Stacking of close-packed layers, with V₂, V₃, V₄ and V₅

An infinite stack of close-packed layers has each layer in position A, B or C, unlike the one below. Let δₖ be 1 if layers i − k and i have the same position, and 0 otherwise. The energy is the sum over i of w = V₂δ₂ + V₃δ₃ + V₄δ₄ + V₅δ₅. Bound the least energy per layer, E₀, over all sequences, for (V₂, V₃, V₄, V₅) = (5, −5, −8, −5), (4, 1, 3, 3) and (5, 5, −7, −3).

Call a layer h if its two neighbours have the same position, and c otherwise. Then δ₂ = 1 after h, δ₃ = 1 after cc, δ₄ = 1 after chc, hch or hhh and δ₅ = 1 after ccch, cchh, chhc, hccc or hhcc. A sequence is a walk v → v′ on 8 states, the last three symbols, and w(x) is the cost of appending x. For any function u, u(v′) − u(v) telescopes, so E₀ ≥ min [w + u(v′) − u(v)] over all steps. Any cycle's mean cost is an upper bound, and the best u reaches the minimum mean cycle.

For (5, −5, −8, −5), no step is cheaper than appending c to hcc, so E₀ ≥ −5 − 5 = −10. Howard's policy iteration chooses one step p from each state, at first the cheapest. It keeps the best cycle, reroutes the states that miss it, and solves u(v) = w − (cycle mean) + u(v′) along p. The next round takes the steps of least w + u(v′). The table gives each round's p, after rerouting, and its u.

v | w(c) | w(h) | p₁ | u₁ | p₂ | u₂ | p₃ | u₃
ccc | −5 | 0 | c | 0 | h | 3 | h | 0
cch | −8 | 0 | c | −8 | c | −5/2 | c | −23/4
chc | −5 | −3 | c | −5 | h | 0 | c | −7/2
chh | −5 | −3 | c | −10 | c | −11/2 | c | −31/4
hcc | −10 | 5 | c | −5 | c | −3/2 | c | −17/4
hch | −8 | 5 | c | −8 | c | −5/2 | c | −23/4
hhc | −10 | −3 | c | −10 | c | −6 | c | −17/2
hhh | 0 | −3 | c | −5 | c | −1/2 | c | −11/4

Gaps are relative to the full range of the energy per layer, from the minimum to the maximum mean cycle, 11/2.
Round 1: repeating (c) = 3C gives E₀ ≤ −5. The worst step, ccc → cch, gives E₀ ≥ −8, a gap of 55%.
Round 2: repeating (hc) = 4H gives E₀ ≤ −11/2. The worst step, chc → hcc, gives E₀ ≥ −5 − 3/2 = −13/2, a gap of 18%.
Round 3: repeating (hccc) = 8H gives E₀ ≤ −23/4. Take u = u₃. Then no excess Δ = w + u(v′) − u(v) + 23/4 is negative:

v | u | Δ(c) | Δ(h)
ccc | 0 | 3/4 | 0
cch | −23/4 | 0 | 15/4
chc | −7/2 | 0 | 1/2
chh | −31/4 | 0 | 31/4
hcc | −17/4 | 0 | 37/4
hch | −23/4 | 0 | 35/4
hhc | −17/2 | 0 | 11/2
hhh | −11/4 | 0 | 11/4

Δ vanishes along cch → chc → hcc → ccc → cch, which repeats (ccch), the polytype 8H with layers ABCABACB, so E₀ = (V₂ + 2V₃ + V₄ + 2V₅)/4 = −23/4. No other cycle ties. A cheapest fault, …(ccch) chccch (ccch)…, pays 1/2 on chc → hch. Now vary V₃ alone. As E₀ is concave, certificates at the crossings and limits (not shown) prove the whole table.

a ground state | E₀ | range
(c) = 3C | V₃ | V₃ ≤ −13/2
(ccch) = 8H | (2V₃ − 13)/4 | −13/2 ≤ V₃ ≤ −9/2
(ch) = 4H | −11/2 | V₃ ≥ −9/2

For (4, 1, 3, 3), no step is cheaper than appending c to hhh, so E₀ ≥ 0.

v | w(c) | w(h) | p₁ | u₁
ccc | 1 | 7 | c | 0
cch | 3 | 7 | c | 5
chc | 1 | 7 | c | 3
chh | 3 | 7 | c | 8
hcc | 4 | 4 | c | 3
hch | 3 | 4 | c | 5
hhc | 4 | 7 | c | 6
hhh | 0 | 7 | c | 5

Round 1: repeating (c) = 3C gives E₀ ≤ 1. Take u = u₁. Then no excess Δ = w + u(v′) − u(v) − 1 is negative:

v | u | Δ(c) | Δ(h)
ccc | 0 | 0 | 11
cch | 5 | 0 | 9
chc | 3 | 0 | 8
chh | 8 | 0 | 3
hcc | 3 | 0 | 5
hch | 5 | 0 | 6
hhc | 6 | 0 | 5
hhh | 5 | 0 | 6

Δ vanishes along ccc → ccc, which repeats (c), the polytype 3C with layers ABC, so E₀ = V₃ = 1. No other cycle ties. A cheapest fault, …(c) hccc (c)…, pays 11 on ccc → cch. Now vary V₃ alone.

a ground state | E₀ | range
(c) = 3C | V₃ | V₃ ≤ 7/2
(cch) = 6H | (7 + V₃)/3 | 7/2 ≤ V₃ ≤ 13/2
(chhh) = 8H | 9/2 | V₃ ≥ 13/2

For (5, 5, −7, −3), no step is cheaper than appending c to cch, so E₀ ≥ −7.

v | w(c) | w(h) | p₁ | u₁ | p₂ | u₂
ccc | 5 | 2 | h | 4 | h | 4
cch | −7 | 2 | c | −5/2 | c | −5/2
chc | 5 | −2 | h | 0 | h | 0
chh | −3 | −2 | c | 3/2 | c | 3/2
hcc | 2 | 5 | c | 21/2 | h | 7
hch | −7 | 5 | c | −5/2 | c | −5/2
hhc | 2 | −2 | h | 0 | h | 0
hhh | 0 | −2 | c | 9/2 | c | 9/2

Gaps are relative to the full range, 19/2.
Round 1: repeating (hc) = 4H gives E₀ ≤ −9/2. The worst step, hcc → cch, gives E₀ ≥ 5 − 5/2 − 21/2 = −8, a gap of 37%.
Round 2: repeating (hc) = 4H gives E₀ ≤ −9/2. Take u = u₂. Then no excess Δ = w + u(v′) − u(v) + 9/2 is negative:

v | u | Δ(c) | Δ(h)
ccc | 4 | 19/2 | 0
cch | −5/2 | 0 | 21/2
chc | 0 | 33/2 | 0
chh | 3/2 | 0 | 11/2
hcc | 7 | 7/2 | 0
hch | −5/2 | 0 | 27/2
hhc | 0 | 27/2 | 0
hhh | 9/2 | 0 | 5/2

Δ vanishes along hch → chc → hch, which repeats (ch), the polytype 4H with layers ABCB, so E₀ = (V₂ + 2V₄)/2 = −9/2. No other cycle ties. A cheapest fault, …(ch) hch (ch)…, pays 27/2 on hch → chh. Now vary V₅ alone.

a ground state | E₀ | range
(ccchh) = 5H | 4 + V₅ | V₅ ≤ −17/2
(ch) = 4H | −9/2 | V₅ ≥ −17/2